# A lower bound from sets of anticommuting Pauli strings: one C–O σ bond and one lone pair of methoxyamine

Methoxyamine (CH₅NO, SMILES CON). Bond lengths in Å: C–O 1.41. We keep 4 electrons in 3 localized RHF/def2-SVP orbitals, and freeze the other 22. Filled in the mean field: 1 = σ(C–O), 2 = sp(O). Empty: 3 = σ*(C–O). Only the repulsion integrals that round to at least 20 millihartree in size are kept, and the mean field of the others is included in h.

H = Σ h_pq E_pq + ½ Σ (pq|rs) (E_pq E_rs − δ_qr E_ps), where E_pq = a†_p↑ a_q↑ + a†_p↓ a_q↓. It is defined by these rounded integrals, in units of 10 millihartree, with h_pq = h_qp and (pq|rs) = (qp|rs) = (rs|pq). Any others are zero.
h11 = −295, h22 = −282, h33 = −164, h12 = −31, h13 = 42, h23 = 4
(11|11) = 85, (11|22) = 58, (11|33) = 70, (22|22) = 90, (22|33) = 51, (33|33) = 66
(12|12) = 3, (13|13) = 18, (23|23) = 3
(11|12) = 3, (11|13) = −11, (11|23) = −5, (22|12) = 2, (22|13) = −17, (22|23) = 3, (33|13) = −3, (33|23) = −4
(12|13) = −2, (12|23) = −2

Proved bounds are rounded outwards, and the gaps between them come from the printed numbers. Means, estimates and other approximate numbers below are rounded one at a time, so a list of them can miss its exact total in the last digit, and one that shows as zero may just be small. The bounds and gains that are used to compare choices come from unrounded coefficients, so a proof with rounded ones can differ from them. Choices that are combined are tuned again together, so their gains do not simply add.

The aim is to bound the lowest energy E with two up and two down electrons from below, mainly by using which terms of H anticommute.

## Pauli strings

Give each spin orbital a qubit, and write a string as its 3 up qubits, a dot and its 3 down qubits. The Jordan–Wigner mapping turns an occupation into (1 − Z)/2, and a hop a†_p a_q + a†_q a_p into (XZ…ZX + YZ…ZY)/2, running from p to q. With fixed numbers of up and down electrons, exchanging X and Y in a half that has an even number of each, as all of ours do, leaves a string's mean unchanged, and so does exchanging the two halves, in a ground state that is even or odd under reversing all spins. So we may add up the coefficients of such equivalent strings, and later use whichever of them is convenient. Then E is the mean, in that ground state, of
−513.75 + 135 ZII·III + 131 IZI·III + 20.5 IIZ·III + 27.5 ZZI·III + 26 ZIZ·III + 21.25 ZII·ZII + 29 ZII·IZI + 35 ZII·IIZ + 24 IZZ·III + 22.5 IZI·IZI + 25.5 IZI·IIZ + 16.5 IIZ·IIZ − 57 XXI·III − 3 XXI·ZII − 2 XXI·IZI + 15 XIX·III + 38 XZX·III + 11 XZX·ZII + 17 XZX·IZI + 3 XZX·IIZ − IXX·III + 3 ZXX·III + 5 IXX·ZII − 3 IXX·IZI + 4 IXX·IIZ + 3 XXI·XXI − 4 XXI·XZX − 4 XXI·IXX + 18 XZX·XZX + 3 IXX·IXX

Each string P has P² = 1, so 1 ± P = (1 ± P)²/2 is a square. Bounding every string by itself gives E ≥ −513.75 − 707.75 = −1221.5.

## A trial state

H is small enough to diagonalize numerically, so we use the ground state and its energy to choose a short trial state, allowing up to nine configurations and 36 determinants in all. For an upper bound, mix these configurations, where |220⟩ means a†_1↑ a†_1↓ a†_2↑ a†_2↓ acting on the vacuum, and so on:
φ1 = |220⟩
φ2 = |022⟩
The determinant |220⟩ has the energy −2·295 − 2·282 + 85 + 90 + 4·58 − 2·3 = −753. By the Slater–Condon rules, the lower triangle of ⟨φi|H + 753|φj⟩ is
φ1: 0
φ2: 18, 215
Take ψ = 50 φ1 − 4 φ2. Then ⟨ψ|H + 753|ψ⟩ = −3760 and ⟨ψ|ψ⟩ = 2516, so E ≤ −753 − 3760/2516 ≤ −754.49.

## Using the numbers of electrons

A term c P wastes |c| + c ⟨P⟩, which we work out, like the later slacks and sums of squares, from unrounded means. In ψ, the strings with only Z waste about 275.9, and the others waste 191.1. But the numbers of electrons are fixed, so
M↑ = 1 + ZII·III + IZI·III + IIZ·III
is zero. So we can add ½ (M B + B M) for any B, which is the product M B without the pairs of strings that anticommute. Each string in B adds its coefficient to all its products with a single Z, so it can reduce several of them at once. We can also subtract a product (1 ± P)(1 ± P′) of commuting strings, which is a square, and wastes little if one factor nearly vanishes in ψ. We let B have a constant, each single Z and each hop with a nonzero (pq|rr), and allow every product in which P and P′ are single Z, or are ZZ that share a Z. We expect good multiples to cancel the strings whose signs are wrong for ψ, and to leave large ones with the right sign, as the next step will need those. To find the multiples, we don't use ψ, but look ahead, and tune them for a high bound together with sets of anticommuting strings of any size, with a small penalty on the products. We keep those multiples throughout, though others may suit single strings or pairs better. With multiples that were tuned numerically, together with anticommuting sets, adding
M↑ (−6 − 14.25 ZII·III − 13.25 IZI·III − 0.25 IIZ·III − 19.25 III·ZII − 9.75 III·IZI − 15.75 III·IIZ − 15 XZX·III − 17 III·XZX − 4 III·IXX)
and subtracting
2(1 + ZII·III)(1 + III·ZII) + 12.75(1 + IZI·III)(1 + III·IZI) + 0.75(1 − IIZ·III)(1 − III·IIZ)
leaves the constant −563 and these strings.

| string | coefficient | mean in ψ |
| --- | --- | --- |
| ZII·III | 91.5 | −0.99 |
| IZI·III | 76.5 | −1.00 |
| ZIZ·III | 11.5 | −1.00 |
| IZZ·III | 10.5 | −0.99 |
| XXI·III | −57 | 0.00 |
| XXI·ZII | −3 | 0.00 |
| XXI·IZI | −2 | 0.00 |
| XZX·III | 6 | 0.00 |
| XZX·ZII | −6 | 0.00 |
| XZX·IIZ | −14 | 0.00 |
| IXX·III | −5 | 0.00 |
| ZXX·III | 3 | 0.00 |
| IXX·ZII | 1 | 0.00 |
| IXX·IZI | −7 | 0.00 |
| XXI·XXI | 3 | 0.00 |
| XXI·XZX | −4 | 0.00 |
| XXI·IXX | −4 | 0.00 |
| XZX·XZX | 18 | −0.16 |
| IXX·IXX | 3 | 0.00 |

The products waste about 0.1. Now the strings with only Z waste about 1.3 and the others 133.1, and bounding each by itself gives E ≥ −563 − 326 = −889.

## Pairs of anticommuting strings

Two strings anticommute when the number of places at which they have different letters, neither of them I, is odd. If all the strings in A = Σ c P anticommute with each other, their cross terms cancel and A² = Σ c². So for any r ≥ √(Σ c²), r + A ≥ (r + A)²/2r ≥ 0, and the whole set costs r in place of Σ |c|. We take r to be that root, rounded up. A small term x that joins a large term z then adds only about x²/2z. So we expect a string whose mean is small to do best with a partner that is large and already has the right sign. A large string can be divided among several sets, and it is best divided in proportion to the sizes of its partners.

Searching numerically through the 139 inequivalent pairs for the best bound, and then dropping any that add little, gives these.

| set | r | slack in ψ |
| --- | --- | --- |
| 33.4 ZII·III − 23.4 XXI·III | 40.79 | 7.81 |
| 45.1 IZI·III − 31.6 XXI·III | 55.07 | 9.97 |
| 2.9 ZIZ·III − 2 XXI·III | 3.53 | 0.63 |
| 4.3 ZIZ·III − 3 XXI·ZII | 5.25 | 0.95 |
| 8.6 ZII·III + 6 XZX·III | 10.49 | 2.00 |
| 8.6 ZII·III − 6 XZX·ZII | 10.49 | 2.00 |
| 20 ZII·III − 14 XZX·IIZ | 24.42 | 4.67 |
| 7.1 IZI·III − 5 IYY·III | 8.69 | 1.59 |
| 4.3 IZI·III + 3 ZXX·III | 5.25 | 0.95 |
| 10 IZI·III − 7 IYY·IZI | 12.21 | 2.21 |
| 4.3 IZI·III + 3 XXI·XXI | 5.25 | 0.95 |
| 5.7 IZI·III − 4 XXI·XZX | 6.97 | 1.27 |
| 5.7 IZZ·III − 4 XXI·IYY | 6.97 | 1.34 |
| 20.9 ZII·III + 14.6 XZX·XZX | 25.5 | 2.54 |
| 4.8 IZZ·III + 3.4 XZX·XZX | 5.89 | 0.61 |
| 4.3 ZIZ·III + 3 IYY·IYY | 5.25 | 0.95 |

That leaves, outside any set,
−2 XXI·IZI + IXX·ZII
whose sizes add up to 3, with a slack of about 3.00 in ψ.
Hence E ≥ −563 − 40.79 − 55.07 − 3.53 − 5.25 − 10.49 − 10.49 − 24.42 − 8.69 − 5.25 − 12.21 − 5.25 − 6.97 − 6.97 − 25.5 − 5.89 − 5.25 − 3 = −798.02.

## Larger sets

The same square shows that the means of anticommuting strings obey the uncertainty relation Σ ⟨P⟩² ≤ 1. The bound above, with its best shares, would be reached if each string had the mean −c/r of its set, or ±1 outside any set. A larger set can help only if those means break the relation. Repeat the numerical search, with sets of any size. Its result includes eight larger sets. The table has the three with the largest r, and for comparison four random sets, cut to their three largest strings. The last column is what each would add alone to the pairs' bound (computed, not proved).

| source | strings | means that reach the bound | their sum of squares | the same sum in ψ | gain |
| --- | --- | --- | --- | --- | --- |
| the search | IZI·III, XXI·III, IYY·IZI, IYY·XXI, IYY·IYY | −0.82, 0.57, 0.57, 0.57, −0.57 | 1.99 | 1.00 | 7.1 |
| the search | ZII·III, XXI·III, XZX·IIZ, XZX·XZX | −0.82, 0.57, 0.57, −0.57 | 1.66 | 1.00 | 13.5 |
| the search | ZII·III, XXI·III, XZX·ZII, XZX·XXI, XZX·XZX | −0.82, 0.57, 0.57, 0.57, −0.57 | 1.99 | 1.00 | 12.0 |
| random | ZII·III, XZX·ZII, YZY·XZX | −0.82, 0.57, −0.57 | 1.33 | 1.00 | 2.8 |
| random | IZZ·III, YYI·IYY, YZY·YYI | −0.82, 0.57, 0.57 | 1.33 | 0.97 | 1.3 |
| random | XZX·ZII, YYI·XXI, YZY·YYI | 0.57, −0.57, 0.57 | 0.99 | 0.00 | 0.0 |
| random | YYI·XZX, YZY·YZY, IXX·YYI | 0.57, −0.57, 0.57 | 0.99 | 0.03 | 0.0 |

In full, that search gives these sets.

| set | r | slack in ψ |
| --- | --- | --- |
| 11.7 ZII·III − 4 XXI·III + 3.8 XZX·III | 12.94 | 1.39 |
| 11.5 ZIZ·III − 4.1 XXI·III − 5 IYY·III | 13.2 | 1.70 |
| 13.8 IZI·III − 3 XXI·ZII + 3 ZXX·III + 2 XXI·XXI − 1.3 XXI·XZX | 14.64 | 0.84 |
| 6.7 ZII·III − 2 XXI·IZI + 2.2 XZX·III + XXI·XXI − 0.4 XXI·IYY | 7.41 | 0.80 |
| 46.4 ZII·III − 15.8 XXI·III − 11.4 XZX·IIZ + 10 XZX·XZX | 51.31 | 3.91 |
| 10.5 IZZ·III − 3.6 XXI·III − 2.6 XZX·IIZ + 2.3 XZX·XZX | 11.64 | 0.91 |
| 26.7 ZII·III − 9.1 XXI·III − 6 XZX·ZII − 2.7 XZX·XXI + 5.7 XZX·XZX | 29.53 | 2.26 |
| 62.7 IZI·III − 20.4 XXI·III − 7 IYY·IZI − 3.6 IYY·XXI + 3 IYY·IYY | 66.48 | 3.78 |

That leaves, outside any set,
IXX·ZII
whose sizes add up to 1, with a slack of about 1.00 in ψ.
Hence E ≥ −563 − 12.94 − 13.2 − 14.64 − 7.41 − 51.31 − 11.64 − 29.53 − 66.48 − 1 = −771.15.

## Result

So −771.15 ≤ E ≤ −754.49 is proved for this Hamiltonian. The window is 16.66 wide (about 167 millihartree). Diagonalizing in floating point gives E ≈ −754.66, which isn't part of the proof.

# The same method for one C–O σ bond and one lone pair of methoxyamine with its C–O bond stretched to 2.45 Å

Methoxyamine (CH₅NO, SMILES CON), with its C–O bond stretched from 1.41 to 2.45 Å. We keep 4 electrons in 3 localized RHF/def2-SVP orbitals, and freeze the other 22. Filled in the mean field: 1 = σ(C–O), 2 = s(O). Empty: 3 = σ*(C–O).

H = Σ h_pq E_pq + ½ Σ (pq|rs) (E_pq E_rs − δ_qr E_ps), where E_pq = a†_p↑ a_q↑ + a†_p↓ a_q↓. It is defined by these rounded integrals, in units of 10 millihartree, with h_pq = h_qp and (pq|rs) = (qp|rs) = (rs|pq). Any others are zero.
h11 = −199, h22 = −285, h33 = −141, h12 = −14, h13 = 51, h23 = 3
(11|11) = 54, (11|22) = 56, (11|33) = 45, (22|22) = 85, (22|33) = 41, (33|33) = 50
(12|12) = 8, (13|13) = 17, (23|23) = 4
(11|12) = 4, (11|13) = −11, (11|23) = −3, (22|12) = −2, (22|13) = −22, (22|23) = 2, (33|12) = 2, (33|13) = 2, (33|23) = −2
(12|23) = −6

The aim is to bound the lowest energy E with two up and two down electrons from below, mainly by using which terms of H anticommute.

## Pauli strings

Give each spin orbital a qubit, and write a string as its 3 up qubits, a dot and its 3 down qubits. With fixed numbers of up and down electrons, exchanging X and Y in a half that has an even number of each, as all of ours do, leaves a string's mean unchanged, and so does exchanging the two halves, in a ground state that is even or odd under reversing all spins. So we may add up the coefficients of such equivalent strings, and later use whichever of them is convenient. Then E is the mean, in that ground state, of
−450.25 + 83.5 ZII·III + 151.5 IZI·III + 40.5 IIZ·III + 24 ZZI·III + 14 ZIZ·III + 13.5 ZII·ZII + 28 ZII·IZI + 22.5 ZII·IIZ + 18.5 IZZ·III + 21.25 IZI·IZI + 20.5 IZI·IIZ + 12.5 IIZ·IIZ − 22 XXI·III − 2 XXZ·III − 4 XXI·ZII + 2 XXI·IZI − 2 XXI·IIZ + 16 XIX·III + 55 XZX·III + 11 XZX·ZII + 22 XZX·IZI − 2 XZX·IIZ + 3 ZXX·III + 3 IXX·ZII − 2 IXX·IZI + 2 IXX·IIZ + 8 XXI·XXI − 12 XXI·IXX + 17 XZX·XZX + 4 IXX·IXX

Bounding every string by itself gives E ≥ −450.25 − 639.25 = −1089.5.

## A trial state

H is small enough to diagonalize numerically, so we use the ground state and its energy to choose a short trial state, allowing up to nine configurations and 36 determinants in all. For an upper bound, mix these configurations, where |↑2↓⟩ means a†_1↑ a†_2↑ a†_2↓ a†_3↓ acting on the vacuum, and so on:
φ1 = |220⟩
φ2 = |022⟩
φ3 = |↑2↓⟩ − |↓2↑⟩
φ4 = |↑↓2⟩ − |↓↑2⟩
The determinant |220⟩ has the energy −2·199 − 2·285 + 54 + 85 + 4·56 − 2·8 = −621. By the Slater–Condon rules, the lower triangle of ⟨φi|H + 621|φj⟩ is
φ1: 0
φ2: 17, 60
φ3: 4, 30, 80
φ4: 0, −24, 0, 240
Take ψ = 50 φ1 − 15 φ2 + 3 φ3 − φ4. Then ⟨ψ|H + 621|ψ⟩ = −13260 and ⟨ψ|ψ⟩ = 2745, so E ≤ −621 − 13260/2745 ≤ −625.83.

## Using the numbers of electrons

A term c P wastes |c| + c ⟨P⟩, which we work out, like the later slacks and sums of squares, from unrounded means. In ψ, the strings with only Z waste about 284.7, and the others waste 179.0. But the numbers of electrons are fixed, so
M↑ = 1 + ZII·III + IZI·III + IIZ·III
is zero. So we can add ½ (M B + B M) for any B, which is the product M B without the pairs of strings that anticommute. With multiples that were tuned numerically, together with anticommuting sets, adding
M↑ (−44.25 − 9.25 ZII·III − 14.75 IZI·III − 0.25 IIZ·III − 14.5 III·ZII − 13.5 III·IZI − 7 III·IIZ + 2 XXI·III − 16 XZX·III + 2 IXX·III + 4 III·XXI − 22 III·XZX − 2 III·IXX)
and subtracting
7.75(1 + IZI·III)(1 + III·IZI) + 5.5(1 − IIZ·III)(1 − III·IIZ)
leaves the constant −532 and these strings.

| string | coefficient | mean in ψ |
| --- | --- | --- |
| ZII·III | 15.5 | −0.83 |
| IZI·III | 63.5 | −1.00 |
| ZIZ·III | 4.5 | −1.00 |
| ZII·ZII | −1 | 0.99 |
| ZII·IIZ | 1 | −0.99 |
| IZZ·III | 3.5 | −0.83 |
| XXI·III | −16 | 0.01 |
| XXI·IZI | 6 | −0.01 |
| XXI·IIZ | 2 | −0.01 |
| XZX·III | 17 | 0.08 |
| XZX·ZII | −11 | −0.14 |
| XZX·IIZ | −24 | 0.14 |
| ZXX·III | 5 | 0.00 |
| IXX·ZII | 1 | 0.00 |
| IXX·IZI | −4 | 0.00 |
| XXI·XXI | 8 | 0.00 |
| XXI·IXX | −12 | 0.00 |
| XZX·XZX | 17 | −0.54 |
| IXX·IXX | 4 | 0.00 |

The products waste about 1.8. Now the strings with only Z waste about 3.3 and the others 117.0, and bounding each by itself gives E ≥ −532 − 216 = −748.

## Pairs of anticommuting strings

Searching numerically through the 125 inequivalent pairs for the best bound, and then dropping any that add little, gives these.

| set | r | slack in ψ |
| --- | --- | --- |
| 19.9 IZI·III − 16 XXI·III | 25.54 | 5.48 |
| 4.5 ZIZ·III + 6 XXI·IZI | 7.5 | 2.94 |
| 2.5 IZI·III + 2 XXI·IIZ | 3.21 | 0.69 |
| 9 ZII·III + 9.2 XZX·III | 12.88 | 6.12 |
| 3.5 IZZ·III − 3.4 XZX·ZII | 4.88 | 2.46 |
| 6.5 ZII·III − 6.6 XZX·IIZ | 9.27 | 2.95 |
| 6.2 IZI·III + 5 ZXX·III | 7.97 | 1.76 |
| 5 IZI·III − 4 IYY·IZI | 6.41 | 1.42 |
| 7.8 XZX·III − 7.6 ZII·XZX | 10.9 | 12.58 |
| 10 IZI·III + 8 XXI·XXI | 12.81 | 2.82 |
| −17.4 XZX·IIZ + 17 XZX·XZX | 24.33 | 12.68 |
| 14.9 IZI·III − 12 IYY·XXI | 19.14 | 4.25 |
| 5 IZI·III + 4 IYY·IYY | 6.41 | 1.41 |

That leaves, outside any set,
−ZII·ZII + ZII·IIZ + IXX·ZII
whose sizes add up to 3, with a slack of about 1.03 in ψ.
Hence E ≥ −532 − 25.54 − 7.5 − 3.21 − 12.88 − 4.88 − 9.27 − 7.97 − 6.41 − 10.9 − 12.81 − 24.33 − 19.14 − 6.41 − 3 = −686.25.

## Larger sets

Repeat the numerical search, with sets of any size. Its result includes seven larger sets. The table has the three with the largest r, and for comparison four random sets, cut to their three largest strings. The last column is what each would add alone to the pairs' bound (computed, not proved).

| source | strings | means that reach the bound | their sum of squares | the same sum in ψ | gain |
| --- | --- | --- | --- | --- | --- |
| the search | IZI·III, XXI·IZI, IYY·IZI, YYI·XXI, YYI·IYY, IXX·YYI, IXX·IXX | −0.78, −0.80, 0.63, −0.63, 0.63, 0.63, −0.63 | 3.21 | 1.00 | 10.9 |
| the search | ZII·III, XXI·III, XZX·IIZ, XZX·XZX | −0.70, 0.63, 0.72, −0.70 | 1.88 | 1.00 | 11.0 |
| the search | ZII·IIZ, XXI·III, XZX·III, ZII·XZX, ZII·IXX | −1.00, 0.63, −0.72, 0.70, −1.00 | 3.39 | 1.00 | 4.4 |
| random | IZI·III, YYI·IXX, IYY·YYI | −0.78, 0.63, 0.63 | 1.39 | 1.00 | 2.2 |
| random | XXI·III, IZI·XXI, IYY·YYI | 0.63, −0.80, 0.63 | 1.42 | 0.00 | 0.5 |
| random | XXI·IIZ, IIZ·XZX, III·ZYY | −0.63, 0.72, −0.63 | 1.30 | 0.02 | 0.5 |
| random | XZX·III, IIZ·XZX, XXI·XXI | −0.72, 0.72, −0.63 | 1.41 | 0.03 | 1.2 |

In full, that search gives these sets.

| set | r | slack in ψ |
| --- | --- | --- |
| 15.8 IZI·III − 3.7 XXI·III + 3 ZXX·III | 16.51 | 0.67 |
| 4.5 ZIZ·III − 1.1 XXI·III + 0.8 ZXX·III | 4.71 | 0.20 |
| 0.7 ZII·IIZ − 3.8 XXI·III + 12.1 XZX·III − 11 ZII·XZX + ZII·IXX | 16.84 | 18.60 |
| 0.3 ZII·IIZ + 2 XXI·IIZ − 4.1 XZX·IIZ + 4.9 III·XZX + 1.2 III·ZYY | 6.81 | 6.28 |
| 15.5 ZII·III − 6 XXI·III − 16.2 XZX·IIZ + 13.9 XZX·XZX | 27.06 | 4.34 |
| 3.5 IZZ·III − 1.4 XXI·III − 3.7 XZX·IIZ + 3.1 XZX·XZX | 6.13 | 1.01 |
| 47.7 IZI·III + 6 XXI·IZI − 4 IYY·IZI + 8 YYI·XXI − 6 YYI·IYY − 6 IXX·YYI + 4 IXX·IXX | 49.8 | 2.08 |

That leaves, outside any set,
−ZII·ZII
whose sizes add up to 1, with a slack of about 0.01 in ψ.
Hence E ≥ −532 − 16.51 − 4.71 − 16.84 − 6.81 − 27.06 − 6.13 − 49.8 − 1 = −660.86.

## Result

So −660.86 ≤ E ≤ −625.83 is proved for this Hamiltonian. The window is 35.03 wide (about 350 millihartree). Diagonalizing in floating point gives E ≈ −625.89, which isn't part of the proof.

# The same method for one C–O σ bond and one lone pair of methoxyamine with its C–O bond stretched to 3.70 Å

Methoxyamine (CH₅NO, SMILES CON), with its C–O bond stretched from 1.41 to 3.70 Å. We keep 4 electrons in 3 localized RHF/def2-SVP orbitals, and freeze the other 22. Filled in the mean field: 1 = σ(C–O), 2 = s(O). Empty: 3 = σ*(C–O). Only the repulsion integrals that round to at least 20 millihartree in size are kept, and the mean field of the others is included in h.

H = Σ h_pq E_pq + ½ Σ (pq|rs) (E_pq E_rs − δ_qr E_ps), where E_pq = a†_p↑ a_q↑ + a†_p↓ a_q↓. It is defined by these rounded integrals, in units of 10 millihartree, with h_pq = h_qp and (pq|rs) = (qp|rs) = (rs|pq). Any others are zero.
h11 = −180, h22 = −281, h33 = −120, h13 = 58
(11|11) = 47, (11|22) = 55, (11|33) = 36, (22|22) = 83, (22|33) = 34, (33|33) = 42
(12|12) = 9, (13|13) = 19, (23|23) = 4
(11|13) = −13, (22|13) = −25, (33|13) = 3
(12|23) = −6

The aim is to bound the lowest energy E with two up and two down electrons from below, mainly by using which terms of H anticommute.

## Pauli strings

Give each spin orbital a qubit, and write a string as its 3 up qubits, a dot and its 3 down qubits. With fixed numbers of up and down electrons, exchanging X and Y in a half that has an even number of each, as all of ours do, leaves a string's mean unchanged, and so does exchanging the two halves, in a ground state that is even or odd under reversing all spins. So we may add up the coefficients of such equivalent strings, and later use whichever of them is convenient. Then E is the mean, in that ground state, of
−429 + 79.5 ZII·III + 157 IZI·III + 40.5 IIZ·III + 23 ZZI·III + 8.5 ZIZ·III + 11.75 ZII·ZII + 27.5 ZII·IZI + 18 ZII·IIZ + 15 IZZ·III + 20.75 IZI·IZI + 17 IZI·IIZ + 10.5 IIZ·IIZ + 19 XIX·III + 62 XZX·III + 13 XZX·ZII + 25 XZX·IZI − 3 XZX·IIZ + 9 XXI·XXI − 12 XXI·IXX + 19 XZX·XZX + 4 IXX·IXX

Bounding every string by itself gives E ≥ −429 − 595 = −1024.

## A trial state

H is small enough to diagonalize numerically, so we use the ground state and its energy to choose a short trial state, allowing up to nine configurations and 36 determinants in all. For an upper bound, mix these configurations, where |↑2↓⟩ means a†_1↑ a†_2↑ a†_2↓ a†_3↓ acting on the vacuum, and so on:
φ1 = |220⟩
φ2 = |022⟩
φ3 = |↑2↓⟩ − |↓2↑⟩
The determinant |220⟩ has the energy −2·180 − 2·281 + 47 + 83 + 4·55 − 2·9 = −590. By the Slater–Condon rules, the lower triangle of ⟨φi|H + 590|φj⟩ is
φ1: 0
φ2: 19, 41
φ3: 2, 34, 62
Take ψ = 10 φ1 − 5 φ2 + 2 φ3. Then ⟨ψ|H + 590|ψ⟩ = −1227 and ⟨ψ|ψ⟩ = 133, so E ≤ −590 − 1227/133 ≤ −599.22.

## Using the numbers of electrons

A term c P wastes |c| + c ⟨P⟩, which we work out, like the later slacks and sums of squares, from unrounded means. In ψ, the strings with only Z waste about 276.4, and the others waste 148.3. But the numbers of electrons are fixed, so
M↑ = 1 + ZII·III + IZI·III + IIZ·III
is zero. So we can add ½ (M B + B M) for any B, which is the product M B without the pairs of strings that anticommute. With multiples that were tuned numerically, together with anticommuting sets, adding
M↑ (−44.5 − 6.75 ZII·III − 16.25 IZI·III + 1.25 IIZ·III − 11.75 III·ZII − 15.75 III·IZI − 3.25 III·IIZ − 19.25 XZX·III − 25 III·XZX)
and subtracting
5(1 + IZI·III)(1 + III·IZI) + 2(1 + IZI·III)(1 − III·IIZ) + 2(1 − IIZ·III)(1 − III·IIZ) + 3(1 + ZIZ·III)(1 + ZII·IIZ)
leaves the constant −507.25 and these strings.

| string | coefficient | mean in ψ |
| --- | --- | --- |
| ZII·III | 16.5 | −0.56 |
| IZI·III | 68.5 | −1.00 |
| IIZ·IIZ | 2.25 | 0.88 |
| XIX·III | −0.25 | −0.15 |
| XZX·III | 17.75 | 0.15 |
| XZX·ZII | −12 | −0.45 |
| XZX·IIZ | −28 | 0.45 |
| XXI·XXI | 9 | 0.00 |
| XXI·IXX | −12 | 0.00 |
| XZX·XZX | 19 | −0.69 |
| IXX·IXX | 4 | 0.00 |

The products waste about 1.5. Now the strings with only Z waste about 11.4 and the others 84.3, and bounding each by itself gives E ≥ −507.25 − 189.25 = −696.5.

## Pairs of anticommuting strings

Searching numerically through the 40 inequivalent pairs for the best bound, and then dropping any that add little, gives these.

| set | r | slack in ψ |
| --- | --- | --- |
| 6.4 ZII·III + 6.2 XZX·III | 8.92 | 6.24 |
| 10.1 ZII·III − 9.7 XZX·IIZ | 14.01 | 3.94 |
| 11.55 XZX·III − 12 ZII·XZX | 16.66 | 23.81 |
| 24.7 IZI·III + 9 XXI·XXI | 26.29 | 1.59 |
| 32.8 IZI·III − 12 XXI·IYY | 34.93 | 2.13 |
| −18.3 XZX·IIZ + 19 XZX·YZY | 26.38 | 4.98 |
| 11 IZI·III + 4 IYY·IXX | 11.71 | 0.71 |

That leaves, outside any set,
2.25 IIZ·IIZ − 0.25 XIX·III
whose sizes add up to 2.5, with a slack of about 4.52 in ψ.
Hence E ≥ −507.25 − 8.92 − 14.01 − 16.66 − 26.29 − 34.93 − 26.38 − 11.71 − 2.5 = −648.65.

## Larger sets

Repeat the numerical search, with sets of any size. Its result includes four larger sets. The table has the three with the largest r, and for comparison four random sets, cut to their three largest strings. The last column is what each would add alone to the pairs' bound (computed, not proved).

| source | strings | means that reach the bound | their sum of squares | the same sum in ψ | gain |
| --- | --- | --- | --- | --- | --- |
| the search | IZI·III, XXI·XXI, XXI·IYY, IYY·YYI, IYY·IXX | −0.94, −0.34, 0.34, 0.34, −0.34 | 1.35 | 1.00 | 3.2 |
| the search | IIZ·IIZ, XZX·III, IIZ·XZX, XXI·IXX, IXX·YYI | −1.00, −0.69, 0.69, 0.34, 0.34 | 2.20 | 1.00 | 2.1 |
| the search | ZII·III, XZX·ZII, YYI·XXI, XXI·IYY, XZX·XZX | −0.72, 0.72, −0.34, 0.34, −0.72 | 1.79 | 1.00 | 2.1 |
| random | XZX·III, ZII·XZX, XXI·IYY | −0.69, 0.72, 0.34 | 1.12 | 0.23 | 0.8 |
| random | XZX·III, IXX·XXI, IXX·IYY | −0.69, 0.34, −0.34 | 0.72 | 0.02 | 0.0 |
| random | XZX·ZII, XZX·XZX, IYY·XXI | 0.72, −0.72, 0.34 | 1.16 | 0.68 | 0.2 |
| random | IIZ·XZX, YYI·IXX, IYY·YYI | 0.69, 0.34, 0.34 | 0.72 | 0.20 | 0.0 |

In full, that search gives these sets.

| set | r | slack in ψ |
| --- | --- | --- |
| 8.5 ZII·III − 12 XZX·ZII + 1.5 YYI·XXI − XXI·IYY + 9.7 XZX·XZX | 17.71 | 11.62 |
| 8 ZII·III − 11.4 XZX·IIZ + 1.5 XXI·XXI − 0.9 YYI·IYY + 9.3 XZX·YZY | 16.84 | 0.75 |
| 2.25 IIZ·IIZ + 17.75 XZX·III − 16.6 IIZ·XZX − 1.3 XXI·IXX − 1.3 IXX·YYI | 24.48 | 21.64 |
| 68.5 IZI·III + 6 XXI·XXI − 3.7 XXI·IYY − 3.8 IYY·YYI + 4 IYY·IXX | 69.09 | 0.59 |

That leaves, outside any set,
−0.25 XIX·III
whose sizes add up to 0.25, with a slack of about 0.29 in ψ.
Hence E ≥ −507.25 − 17.71 − 16.84 − 24.48 − 69.09 − 0.25 = −635.62.

## Result

So −635.62 ≤ E ≤ −599.22 is proved for this Hamiltonian. The window is 36.40 wide (about 364 millihartree). Diagonalizing in floating point gives E ≈ −599.25, which isn't part of the proof.